Three-index inequalities that P, Q and G leave violated

Example 1: bromomethane, in cc-pVDZ

Bromomethane (CH₃Br, SMILES CBr). Its nuclei are fixed at these points, in Å:
C 0 1.518 0
Br 0 −0.419 0
H3 −0.516 1.855 −0.893
H4 −0.516 1.855 0.893
H5 1.032 1.855 0
We keep 14 electrons in 41 localized RHF/cc-pVDZ orbitals, and freeze 30 core electrons. Filled in Hartree–Fock: 1 = σ(C–Br), 2 = σ(C–H3), 3 = σ(C–H4), 4 = σ(C–H5), 5 = s(Br), 6 = px(Br), 7 = pz(Br). Empty: 8 = σ*(C–Br), 9 = σ*(C–H3), 10 = σ*(C–H4), 11 = σ*(C–H5). Outer (empty, and beyond the valence shells): 12–20 = s, px, py, pz, dxy, dyz, dz², dxz, dx²−y² on C; 21–29 = s, px, py, pz, dxy, dyz, dz², dxz, dx²−y² on Br; 30–33 = s, px, py, pz on H3; 34–37 = s, px, py, pz on H4; 38–41 = s, px, py, pz on H5.

H is the Hamiltonian in these orbitals, defined by its integrals rounded to doubles, and E₀ is its lowest singlet energy, in this finite basis and not the continuum. Energies are in millihartree, measured from the Hartree–Fock energy, rounded to −2612.00062 hartree. Hartree–Fock means the solution that our iterations reach, which need not be the lowest. Bounds are proved, rounding errors included, and other numbers are only computed. The bounds are rounded outwards, and the windows between them come from the printed numbers. A solve can stop short of its optimum, usually by under 0.1 millihartree, so two solves of the same program can differ slightly.

A lower bound L comes from a semidefinite program that writes H − L as a sum of squares, plus terms that vanish at this electron number and spin. The P, Q and G conditions supply the squares O†O in which O is a sum of terms a_p a_q (P), of terms a†_p a†_q (Q), or of terms a†_p a_q and a constant (G). The T2′ condition supplies (C + u)†(C + u) + (C + v)(C + v)†, whose three-body parts cancel. Here C is a sum of cubic terms a†_p a_q a_r, and u and v are sums of single annihilators. The T1 condition supplies C†C + CC† with C a sum of terms a_p a_q a_r. For a singlet, T1 and T2′ each split by the spin of C, into a doublet and a quartet part. The quartet part of T2′ has no u or v, so it is plain T2. The dual program minimizes the energy over one- and two-electron density matrices that give the vanishing terms a zero mean and no allowed square a negative one. No real state need have these relaxed density matrices. A square's mean is a quadratic form in its coefficients, so each condition says that this form's matrix has no negative eigenvalue. To write it, we normal-order the terms with respect to Hartree–Fock, and count distinct products of spin-orbital operators as orthonormal.

An upper bound comes from a trial state, for which we try two or more choices of orbitals and starting point, suggested by a rough solve with the whole T2′ doublet, and keep the most promising. Apart from the bound, we compute the state's second-order perturbation correction, from a random sample of its terms if there are too many to sum.

A selected-CI trial state of about 1 million determinants in localized orbitals gives E₀ ≤ −294.4, and second-order perturbation theory would lower its energy by 5.9. P, Q and G give E₀ ≥ −383.9, so the window between the bounds is 89.5 wide.

We show by hand that no state has the relaxed density matrices of P, Q and G. Any C that is cubic in creators and annihilators has {C†, C} = C†C + CC† ≥ 0, and this anticommutator is at most a two-electron operator. To find short C that violate it, we take the terms that weigh most in the lowest eigenvectors of the T1 and T2 matrices, up to 900 for each spin and symmetry, and run a beam search over sums of up to four of them. Here are a few, picked for both violation and variety, with their coefficients rounded to integers. Spin orbitals are written as an orbital's number and a spin, n is a†a, and means are in thousandths. Everything is real, so ⟨{B†, A}⟩ = ⟨{A†, B}⟩.

Inequality 1 is of type T1, on 6 = px(Br), 7 = pz(Br) and 28 = outer dxz(Br).
Let C = a28↑ a7↑ a6↑.
{C†, C} = 1 − n6↑ − n7↑ − n28↑ + n6↑ n7↑ + n6↑ n28↑ + n7↑ n28↑
operator | trial state | relaxed
n6↑ | 982.3 | 964.0
n7↑ | 982.3 | 964.0
n28↑ | 7.3 | 10.5
n6↑ n7↑ | 966.6 | 930.9
n6↑ n28↑ | 3.2 | 2.4
n7↑ n28↑ | 3.2 | 2.4
At the relaxed density matrices:
⟨{C†, C}⟩ = 1000 − 964.0 − 964.0 − 10.5 + 930.9 + 2.4 + 2.4 = −2.8
That is negative, where the trial state gives 1.1. Imposing T1 on this triple of orbitals, with every choice of spins, raises the lower bound by 0.09.

Inequality 2 is of type T2, on 1 = σ(C–Br), 5 = s(Br), 6 = px(Br) and 7 = pz(Br).
Let A = a†5↓ a7↑ a6↑ and B = a†1↓ a7↑ a6↑.
{A†, A} = n5↓ + n6↑ n7↑ − n5↓ n6↑ − n5↓ n7↑
{B†, B} = n1↓ + n6↑ n7↑ − n1↓ n6↑ − n1↓ n7↑
{A†, B} = a†1↓ a5↓ − n6↑ a†1↓ a5↓ − n7↑ a†1↓ a5↓
operator | trial state | relaxed
n5↓ | 988.9 | 981.8
n6↑ n7↑ | 966.6 | 930.9
n5↓ n6↑ | 973.2 | 956.1
n5↓ n7↑ | 973.2 | 956.1
a†1↓ a5↓ | 7.4 | 8.3
n6↑ a†1↓ a5↓ | 6.9 | 8.1
n7↑ a†1↓ a5↓ | 6.9 | 8.1
n1↓ | 973.6 | 967.5
n1↓ n6↑ | 957.8 | 940.6
n1↓ n7↑ | 957.8 | 940.6
At the relaxed density matrices:
⟨{A†, A}⟩ = 981.8 + 930.9 − 956.1 − 956.1 = 0.5
⟨{B†, B}⟩ = 967.5 + 930.9 − 940.6 − 940.6 = 17.2
⟨{A†, B}⟩ = 8.3 − 8.1 − 8.1 = −7.9
Take C = 2A + B. Then ⟨{C†, C}⟩ = 4·0.5 + 17.2 − 4·7.9 = −12.4.
That is negative, where the trial state gives 35.4. Imposing T2′ on these triples of orbitals, with every choice of spins and any u and v, raises the lower bound by 0.05.

Inequality 3 is of type T1, on 6 = px(Br), 7 = pz(Br) and 28 = outer dxz(Br).
Let A = a28↑ a7↑ a6↓ and B = a28↑ a6↑ a7↓.
{A†, A} = 1 − n7↑ − n28↑ − n6↓ + n7↑ n28↑ + n6↓ n7↑ + n6↓ n28↑
{B†, B} = 1 − n6↑ − n28↑ − n7↓ + n6↑ n28↑ + n6↑ n7↓ + n7↓ n28↑
{A†, B} = a†7↑ a†6↓ a7↓ a6↑
operator | trial state | relaxed
n7↑ | 982.25 | 964.01
n28↑ | 7.32 | 10.48
n6↓ | 982.30 | 964.01
n7↑ n28↑ | 3.16 | 2.36
n6↓ n7↑ | 967.67 | 933.83
n6↓ n28↑ | 5.04 | 4.87
a†7↑ a†6↓ a7↓ a6↑ | 1.08 | 2.89
n6↑ | 982.30 | 964.01
n7↓ | 982.25 | 964.01
n6↑ n28↑ | 3.15 | 2.36
n6↑ n7↓ | 967.67 | 933.83
n7↓ n28↑ | 5.03 | 4.93
At the relaxed density matrices:
⟨{A†, A}⟩ = 1000 − 964.01 − 10.48 − 964.01 + 2.36 + 933.83 + 4.87 = 2.56
⟨{B†, B}⟩ = 1000 − 964.01 − 10.48 − 964.01 + 2.36 + 933.83 + 4.93 = 2.62
⟨{A†, B}⟩ = 2.89
Take C = A − B. Then ⟨{C†, C}⟩ = 2.56 + 2.62 − 2·2.89 = −0.60.
That is negative, where the trial state gives 5.82. Imposing T1 on these triples of orbitals, with every choice of spins, raises the lower bound by 0.09.

Inequality 4 is of type T2, on 6 = px(Br), 7 = pz(Br), 27 = outer dz²(Br) and 28 = outer dxz(Br).
Let A = a†28↓ a28↑ a7↑ and B = a†28↓ a27↑ a6↑.
{A†, A} = n28↓ + n7↑ n28↑ − n7↑ n28↓ − n28↑ n28↓
{B†, B} = n28↓ + n6↑ n27↑ − n6↑ n28↓ − n27↑ n28↓
{A†, B} = a†7↑ a†28↑ a27↑ a6↑
operator | trial state | relaxed
n28↓ | 7.32 | 10.48
n7↑ n28↑ | 3.16 | 2.36
n7↑ n28↓ | 5.03 | 4.93
n28↑ n28↓ | 2.94 | 7.39
a†7↑ a†28↑ a27↑ a6↑ | −3.02 | −3.44
n6↑ n27↑ | 4.80 | 5.38
n6↑ n28↓ | 5.04 | 4.87
n27↑ n28↓ | 0.66 | 1.04
At the relaxed density matrices:
⟨{A†, A}⟩ = 10.48 + 2.36 − 4.93 − 7.39 = 0.52
⟨{B†, B}⟩ = 10.48 + 5.38 − 4.87 − 1.04 = 9.95
⟨{A†, B}⟩ = −3.44
Take C = 3A + B. Then ⟨{C†, C}⟩ = 9·0.52 + 9.95 − 6·3.44 = −6.01.
That is negative, where the trial state gives 10.89. Imposing T2′ on these triples of orbitals, with every choice of spins and any u and v, raises the lower bound by less than 0.01.

Inequality 5 is of type T1, on 6 = px(Br), 7 = pz(Br) and 27 = outer dz²(Br).
Let A = a7↑ a6↑ a27↓, B = a27↑ a6↑ a7↓ and D = a27↑ a7↑ a6↓.
{A†, A} = 1 − n6↑ − n7↑ − n27↓ + n6↑ n7↑ + n6↑ n27↓ + n7↑ n27↓
{B†, B} = 1 − n6↑ − n27↑ − n7↓ + n6↑ n27↑ + n6↑ n7↓ + n7↓ n27↑
{D†, D} = 1 − n7↑ − n27↑ − n6↓ + n7↑ n27↑ + n6↓ n7↑ + n6↓ n27↑
{A†, B} = a†7↑ a†27↓ a7↓ a27↑
{A†, D} = −a†6↑ a†27↓ a6↓ a27↑
{B†, D} = a†6↑ a†7↓ a6↓ a7↑
operator | trial state | relaxed
n6↑ | 982.30 | 964.01
n7↑ | 982.25 | 964.01
n27↓ | 6.76 | 9.78
n6↑ n7↑ | 966.58 | 930.94
n6↑ n27↓ | 5.30 | 6.10
n7↑ n27↓ | 4.18 | 3.72
a†7↑ a†27↓ a7↓ a27↑ | 2.42 | 3.18
a†6↑ a†27↓ a6↓ a27↑ | 0.50 | 0.72
n27↑ | 6.76 | 9.78
n7↓ | 982.25 | 964.01
n6↑ n27↑ | 4.80 | 5.38
n6↑ n7↓ | 967.67 | 933.83
n7↓ n27↑ | 4.18 | 3.72
a†6↑ a†7↓ a6↓ a7↑ | 1.08 | 2.89
n6↓ | 982.30 | 964.01
n7↑ n27↑ | 1.76 | 0.54
n6↓ n7↑ | 967.67 | 933.83
n6↓ n27↑ | 5.30 | 6.10
At the relaxed density matrices:
⟨{A†, A}⟩ = 1000 − 964.01 − 964.01 − 9.78 + 930.94 + 6.10 + 3.72 = 2.96
⟨{B†, B}⟩ = 1000 − 964.01 − 9.78 − 964.01 + 5.38 + 933.83 + 3.72 = 5.13
⟨{D†, D}⟩ = 1000 − 964.01 − 9.78 − 964.01 + 0.54 + 933.83 + 6.10 = 2.67
⟨{A†, B}⟩ = 3.18
⟨{A†, D}⟩ = −0.72
⟨{B†, D}⟩ = 2.89
Take C = A − B + D. Then ⟨{C†, C}⟩ = 2.96 + 5.13 + 2.67 − 2·3.18 − 2·0.72 − 2·2.89 = −2.82.
That is negative, where the trial state gives 5.51. Imposing T1 on these triples of orbitals, with every choice of spins, raises the lower bound by 0.01.

Inequality 6 is of type T2, on 5 = s(Br), 6 = px(Br), 7 = pz(Br), 28 = outer dxz(Br) and 29 = outer dx²−y²(Br).
Let A = a†28↓ a28↑ a6↑, B = a†5↓ a6↑ a5↑ and D = a†28↓ a29↑ a7↑.
{A†, A} = n28↓ + n6↑ n28↑ − n6↑ n28↓ − n28↑ n28↓
{B†, B} = n5↓ + n5↑ n6↑ − n5↑ n5↓ − n5↓ n6↑
{D†, D} = n28↓ + n7↑ n29↑ − n7↑ n28↓ − n28↓ n29↑
{A†, B} = a†28↑ a†5↓ a28↓ a5↑
{A†, D} = a†6↑ a†28↑ a29↑ a7↑
{B†, D} = 0
operator | trial state | relaxed
n28↓ | 7.32 | 10.48
n6↑ n28↑ | 3.15 | 2.36
n6↑ n28↓ | 5.04 | 4.87
n28↑ n28↓ | 2.94 | 7.39
a†28↑ a†5↓ a28↓ a5↑ | −0.15 | −0.97
a†6↑ a†28↑ a29↑ a7↑ | −2.72 | −3.60
n5↓ | 988.89 | 981.83
n5↑ n6↑ | 972.00 | 953.28
n5↑ n5↓ | 981.49 | 977.41
n5↓ n6↑ | 973.23 | 956.07
n7↑ n29↑ | 5.02 | 6.56
n7↑ n28↓ | 5.03 | 4.93
n28↓ n29↑ | 0.64 | 1.66
At the relaxed density matrices:
⟨{A†, A}⟩ = 10.48 + 2.36 − 4.87 − 7.39 = 0.58
⟨{B†, B}⟩ = 981.83 + 953.28 − 977.41 − 956.07 = 1.63
⟨{D†, D}⟩ = 10.48 + 6.56 − 4.93 − 1.66 = 10.45
⟨{A†, B}⟩ = −0.97
⟨{A†, D}⟩ = −3.60
Take C = 3A + B + D. Then ⟨{C†, C}⟩ = 9·0.58 + 1.63 + 10.45 − 6·0.97 − 6·3.60 = −10.12.
That is negative, where the trial state gives 18.03. Imposing T2′ on these triples of orbitals, with every choice of spins and any u and v, raises the lower bound by less than 0.01.

Now we try longer operators. For each condition below we find the lowest eigenvector of its whole matrix at the relaxed density matrices of P, Q and G. We rank its cubic terms by their squared coefficient times their diagonal element's height above that eigenvalue. We take the highest, with every choice of spins on the same orbitals, and impose the condition on those alone, with any u and v for T2′. The eigenvalues are those of that smaller matrix, in thousandths. A negative eigenvalue is a violation, and any above −0.05 is shown as 0.

T1 doublet:
cubic terms | lowest eigenvalue | fifth | E₀ ≥ | gain
15 | 0 | 0 | −383.9 | 0.0
39 | −3.1 | 0 | −383.7 | 0.2
141 | −5.6 | 0 | −383.1 | 0.8
398 | −7.3 | −2.4 | −382.1 | 1.8
1372 | −8.2 | −3.7 | −380.4 | 3.5
4028 | −8.6 | −5.1 | −378.5 | 5.4
22960 (all) | −8.8 | −7.0 | −371.7 | 12.2

T2 quartet:
cubic terms | lowest eigenvalue | fifth | E₀ ≥ | gain
10 | −6.7 | 0 | −383.5 | 0.4
30 | −7.6 | 0 | −383.4 | 0.5
100 | −8.3 | 0 | −383.3 | 0.6
300 | −8.7 | −0.8 | −382.5 | 1.4
1000 | −8.9 | −1.6 | −381.7 | 2.2
3000 | −9.0 | −3.2 | −380.1 | 3.8
33620 (all) | −9.0 | −6.1 | −356.9 | 27.0

T2′ doublet:
cubic terms | lowest eigenvalue | fifth | E₀ ≥ | gain
18 | 0 | 0 | −383.9 | 0.0
54 | −6.3 | 0 | −383.5 | 0.4
160 | −16.0 | 0 | −381.9 | 2.0
470 | −23.5 | −2.6 | −378.5 | 5.4
1594 | −30.1 | −8.6 | −363.8 | 20.1
4553 | −33.3 | −13.3 | −352.7 | 31.2
68921 (all) | −35.2 | −26.1 | −303.3 | 80.6

Example 2: dibromomethane with its C–H4 and C–H5 bonds stretched to 1.55 Å, in the valence orbitals of 6-31G

The definitions and methods carry over from above, with every symbol now referring to this example.

Dibromomethane (CH₂Br₂, SMILES BrCBr, with its heavy atoms numbered from the left), with its C–H4 and C–H5 bonds stretched from 1.09 to 1.55 Å. Its nuclei are fixed at these points, in Å:
Br1 1.611 0 −0.133
C 0 0 0.947
Br3 −1.611 0 −0.133
H4 0 −1.284 1.816
H5 0 1.284 1.816
We keep 20 electrons in 14 localized RHF/6-31G valence orbitals, freeze 58 core electrons and leave out everything beyond the span of the intrinsic atomic orbitals (built on a minimal ANO-RCC basis). Filled in Hartree–Fock: 1 = s(Br1), 2 = p(Br1), 3 = py(Br1), 4 = σ(Br1–C), 5 = σ(C–Br3), 6 = σ(C–H4), 7 = σ(C–H5), 8 = s(Br3), 9 = p(Br3), 10 = py(Br3). Empty: 11 = σ*(Br1–C), 12 = σ*(C–Br3), 13 = σ*(C–H4), 14 = σ*(C–H5).

Energies are in millihartree, measured from the Hartree–Fock energy, rounded to −5182.94394 hartree.

A selected-CI trial state of about 67,000 determinants in natural orbitals gives E₀ ≤ −133.0, and second-order perturbation theory would lower its energy by less than 0.01. P, Q and G give E₀ ≥ −161.3, so the window between the bounds is 28.3 wide.

Inequality 1 is of type T1, on 6 = σ(C–H4), 7 = σ(C–H5), 13 = σ*(C–H4) and 14 = σ*(C–H5).
Let A = a14↑ a13↑ a6↑ and B = a14↑ a13↑ a7↑.
{A†, A} = 1 − n6↑ − n13↑ − n14↑ + n6↑ n13↑ + n6↑ n14↑ + n13↑ n14↑
{B†, B} = 1 − n7↑ − n13↑ − n14↑ + n7↑ n13↑ + n7↑ n14↑ + n13↑ n14↑
{A†, B} = −a†6↑ a7↑ + n13↑ a†6↑ a7↑ + n14↑ a†6↑ a7↑
operator | trial state | relaxed
n6↑ | 962.1 | 957.0
n13↑ | 40.1 | 46.0
n14↑ | 40.1 | 46.0
n6↑ n13↑ | 5.2 | 3.6
n6↑ n14↑ | 37.3 | 31.5
n13↑ n14↑ | 1.8 | 14.5
a†6↑ a7↑ | 5.4 | 3.3
n13↑ a†6↑ a7↑ | 2.9 | 3.1
n14↑ a†6↑ a7↑ | 2.9 | 3.1
n7↑ | 962.1 | 957.0
n7↑ n13↑ | 37.3 | 31.5
n7↑ n14↑ | 5.2 | 3.6
At the relaxed density matrices:
⟨{A†, A}⟩ = 1000 − 957.0 − 46.0 − 46.0 + 3.6 + 31.5 + 14.5 = 0.6
⟨{B†, B}⟩ = 1000 − 957.0 − 46.0 − 46.0 + 31.5 + 3.6 + 14.5 = 0.6
⟨{A†, B}⟩ = −3.3 + 3.1 + 3.1 = 2.9
Take C = A − B. Then ⟨{C†, C}⟩ = 0.6 + 0.6 − 2·2.9 = −4.6.
That is negative, where the trial state gives 3.2. Imposing T1 on these triples of orbitals, with every choice of spins, raises the lower bound by 0.06.

Inequality 2 is of type T1, on 6 = σ(C–H4), 7 = σ(C–H5), 13 = σ*(C–H4) and 14 = σ*(C–H5).
Let A = a13↑ a6↑ a14↓ and B = a13↑ a7↑ a14↓.
{A†, A} = 1 − n6↑ − n13↑ − n14↓ + n6↑ n13↑ + n6↑ n14↓ + n13↑ n14↓
{B†, B} = 1 − n7↑ − n13↑ − n14↓ + n7↑ n13↑ + n7↑ n14↓ + n13↑ n14↓
{A†, B} = −a†6↑ a7↑ + n13↑ a†6↑ a7↑ + n14↓ a†6↑ a7↑
operator | trial state | relaxed
n6↑ | 962.13 | 956.96
n13↑ | 40.10 | 45.95
n14↓ | 40.10 | 45.96
n6↑ n13↑ | 5.17 | 3.55
n6↑ n14↓ | 37.12 | 31.47
n13↑ n14↓ | 3.24 | 14.33
a†6↑ a7↑ | 5.37 | 3.31
n13↑ a†6↑ a7↑ | 2.87 | 3.11
n14↓ a†6↑ a7↑ | 2.85 | 2.21
n7↑ | 962.13 | 956.96
n7↑ n13↑ | 37.26 | 31.50
n7↑ n14↓ | 7.18 | 5.13
At the relaxed density matrices:
⟨{A†, A}⟩ = 1000 − 956.96 − 45.95 − 45.96 + 3.55 + 31.47 + 14.33 = 0.48
⟨{B†, B}⟩ = 1000 − 956.96 − 45.95 − 45.96 + 31.50 + 5.13 + 14.33 = 2.09
⟨{A†, B}⟩ = −3.31 + 3.11 + 2.21 = 2.01
Take C = 2A − B. Then ⟨{C†, C}⟩ = 4·0.48 + 2.09 − 4·2.01 = −4.03.
That is negative, where the trial state gives 16.75. Imposing T1 on these triples of orbitals, with every choice of spins, raises the lower bound by 0.06.

Inequality 3 is of type T1, on 4 = σ(Br1–C), 7 = σ(C–H5), 11 = σ*(Br1–C) and 14 = σ*(C–H5).
Let A = a14↑ a11↑ a7↑ and B = a14↑ a11↑ a4↑.
{A†, A} = 1 − n7↑ − n11↑ − n14↑ + n7↑ n11↑ + n7↑ n14↑ + n11↑ n14↑
{B†, B} = 1 − n4↑ − n11↑ − n14↑ + n4↑ n11↑ + n4↑ n14↑ + n11↑ n14↑
{A†, B} = −a†7↑ a4↑ + n11↑ a†7↑ a4↑ + n14↑ a†7↑ a4↑
operator | trial state | relaxed
n7↑ | 962.13 | 956.96
n11↑ | 23.90 | 32.71
n14↑ | 40.10 | 45.96
n7↑ n11↑ | 21.86 | 21.10
n7↑ n14↑ | 5.16 | 3.56
n11↑ n14↑ | 1.40 | 12.01
a†7↑ a4↑ | 4.17 | 3.19
n11↑ a†7↑ a4↑ | 0.96 | 1.80
n14↑ a†7↑ a4↑ | 3.76 | 3.99
n4↑ | 979.31 | 973.18
n4↑ n11↑ | 6.00 | 6.58
n4↑ n14↑ | 37.85 | 35.82
At the relaxed density matrices:
⟨{A†, A}⟩ = 1000 − 956.96 − 32.71 − 45.96 + 21.10 + 3.56 + 12.01 = 1.04
⟨{B†, B}⟩ = 1000 − 973.18 − 32.71 − 45.96 + 6.58 + 35.82 + 12.01 = 2.56
⟨{A†, B}⟩ = −3.19 + 1.80 + 3.99 = 2.60
Take C = A − B. Then ⟨{C†, C}⟩ = 1.04 + 2.56 − 2·2.60 = −1.60.
That is negative, where the trial state gives 3.13. Imposing T1 on these triples of orbitals, with every choice of spins, raises the lower bound by 0.01.

Inequality 4 is of type T2, on 6 = σ(C–H4), 7 = σ(C–H5), 13 = σ*(C–H4) and 14 = σ*(C–H5).
Let A = a†7↓ a6↓ a13↑, B = a†7↑ a13↑ a6↑ and D = a†14↓ a13↓ a13↑.
{A†, A} = n7↓ + n6↓ n13↑ − n7↓ n13↑ − n6↓ n7↓
{B†, B} = n7↑ − n6↑ n7↑ + n6↑ n13↑ − n7↑ n13↑
{D†, D} = n14↓ + n13↑ n13↓ − n13↑ n14↓ − n13↓ n14↓
{A†, B} = −a†7↑ a†6↓ a7↓ a6↑
{A†, D} = a†6↓ a†14↓ a13↓ a7↓
{B†, D} = −a†6↑ a†14↓ a13↓ a7↑
operator | trial state | relaxed
n7↓ | 962.1 | 957.0
n6↓ n13↑ | 7.2 | 5.1
n7↓ n13↑ | 37.1 | 31.5
n6↓ n7↓ | 925.8 | 927.9
a†7↑ a†6↓ a7↓ a6↑ | 1.8 | 0.0
a†6↓ a†14↓ a13↓ a7↓ | −10.7 | −13.0
n7↑ | 962.1 | 957.0
n6↑ n7↑ | 925.8 | 927.9
n6↑ n13↑ | 5.2 | 3.6
n7↑ n13↑ | 37.3 | 31.5
a†6↑ a†14↓ a13↓ a7↑ | −6.8 | −8.1
n14↓ | 40.1 | 46.0
n13↑ n13↓ | 33.9 | 42.8
n13↑ n14↓ | 3.2 | 14.3
n13↓ n14↓ | 1.8 | 14.5
At the relaxed density matrices:
⟨{A†, A}⟩ = 957.0 + 5.1 − 31.5 − 927.9 = 2.7
⟨{B†, B}⟩ = 957.0 − 927.9 + 3.6 − 31.5 = 1.2
⟨{D†, D}⟩ = 46.0 + 42.8 − 14.3 − 14.5 = 60.0
⟨{A†, B}⟩ = 0.0
⟨{A†, D}⟩ = −13.0
⟨{B†, D}⟩ = 8.1
Take C = 3A − 3B + D. Then ⟨{C†, C}⟩ = 9·2.7 + 9·1.2 + 60.0 + 18·0.0 − 6·13.0 − 6·8.1 = −31.5.
That is negative, where the trial state gives 91.8. Imposing T2′ on these triples of orbitals, with every choice of spins and any u and v, raises the lower bound by 0.03.

Inequality 5 is of type T2, on 6 = σ(C–H4), 7 = σ(C–H5), 13 = σ*(C–H4) and 14 = σ*(C–H5).
Let A = a†7↓ a13↑ a7↑, B = a†6↓ a13↑ a6↑, D = a†7↓ a14↑ a6↑ and F = a†13↓ a7↑ a6↑.
{A†, A} = n7↓ + n7↑ n13↑ − n7↑ n7↓ − n7↓ n13↑
{B†, B} = n6↓ + n6↑ n13↑ − n6↑ n6↓ − n6↓ n13↑
{D†, D} = n7↓ + n6↑ n14↑ − n6↑ n7↓ − n7↓ n14↑
{F†, F} = n13↓ + n6↑ n7↑ − n6↑ n13↓ − n7↑ n13↓
{A†, B} = −a†7↑ a†6↓ a7↓ a6↑
{A†, D} = a†7↑ a†13↑ a14↑ a6↑
{A†, F} = a†13↑ a†13↓ a7↓ a6↑
{B†, D} = −a†13↑ a†7↓ a6↓ a14↑
{B†, F} = −a†13↑ a†13↓ a6↓ a7↑
{D†, F} = −a†14↑ a†13↓ a7↓ a7↑
operator | trial state | relaxed
n7↓ | 962.13 | 956.96
n7↑ n13↑ | 37.26 | 31.50
n7↑ n7↓ | 954.85 | 953.74
n7↓ n13↑ | 37.12 | 31.47
a†7↑ a†6↓ a7↓ a6↑ | 1.83 | −0.02
a†7↑ a†13↑ a14↑ a6↑ | −10.72 | −12.96
a†13↑ a†13↓ a7↓ a6↑ | 15.22 | 19.67
n6↓ | 962.13 | 956.96
n6↑ n13↑ | 5.17 | 3.55
n6↑ n6↓ | 954.85 | 953.74
n6↓ n13↑ | 7.18 | 5.13
a†13↑ a†7↓ a6↓ a14↑ | −6.81 | −8.08
a†13↑ a†13↓ a6↓ a7↑ | 15.22 | 19.67
n6↑ n14↑ | 37.26 | 31.50
n6↑ n7↓ | 927.65 | 927.92
n7↓ n14↑ | 7.18 | 5.13
a†14↑ a†13↓ a7↓ a7↑ | −8.87 | −15.70
n13↓ | 40.10 | 45.95
n6↑ n7↑ | 925.82 | 927.93
n6↑ n13↓ | 7.18 | 5.13
n7↑ n13↓ | 37.12 | 31.47
At the relaxed density matrices:
⟨{A†, A}⟩ = 956.96 + 31.50 − 953.74 − 31.47 = 3.25
⟨{B†, B}⟩ = 956.96 + 3.55 − 953.74 − 5.13 = 1.64
⟨{D†, D}⟩ = 956.96 + 31.50 − 927.92 − 5.13 = 55.41
⟨{F†, F}⟩ = 45.95 + 927.93 − 5.13 − 31.47 = 937.28
⟨{A†, B}⟩ = 0.02
⟨{A†, D}⟩ = −12.96
⟨{A†, F}⟩ = 19.67
⟨{B†, D}⟩ = 8.08
⟨{B†, F}⟩ = −19.67
⟨{D†, F}⟩ = 15.70
Take C = 15A − 14B + 6D − F. Then ⟨{C†, C}⟩ = 225·3.25 + 196·1.64 + 36·55.41 + 937.28 − 420·0.02 − 180·12.96 − 30·19.67 − 168·8.08 − 28·19.67 − 12·15.70 = −1043.17.
That is negative, where the trial state gives 2653.92. Imposing T2′ on these triples of orbitals, with every choice of spins and any u and v, raises the lower bound by 0.07.

Now we try longer operators.

T1 doublet:
cubic terms | lowest eigenvalue | fifth | E₀ ≥ | gain
18 | −11.0 | 0 | −160.6 | 0.7
32 | −16.1 | −0.9 | −159.5 | 1.8
130 | −21.0 | −11.9 | −153.6 | 7.7
385 | −22.0 | −15.5 | −149.5 | 11.8
910 (all) | −22.1 | −18.8 | −144.6 | 16.7

T2′ doublet:
cubic terms | lowest eigenvalue | fifth | E₀ ≥ | gain
18 | −4.1 | 0 | −161.2 | 0.1
52 | −25.4 | −0.7 | −159.0 | 2.3
152 | −37.7 | −10.2 | −155.4 | 5.9
418 | −43.0 | −22.6 | −143.8 | 17.5
1278 | −44.9 | −30.9 | −136.0 | 25.3
2744 (all) | −45.0 | −32.0 | −134.1 | 27.2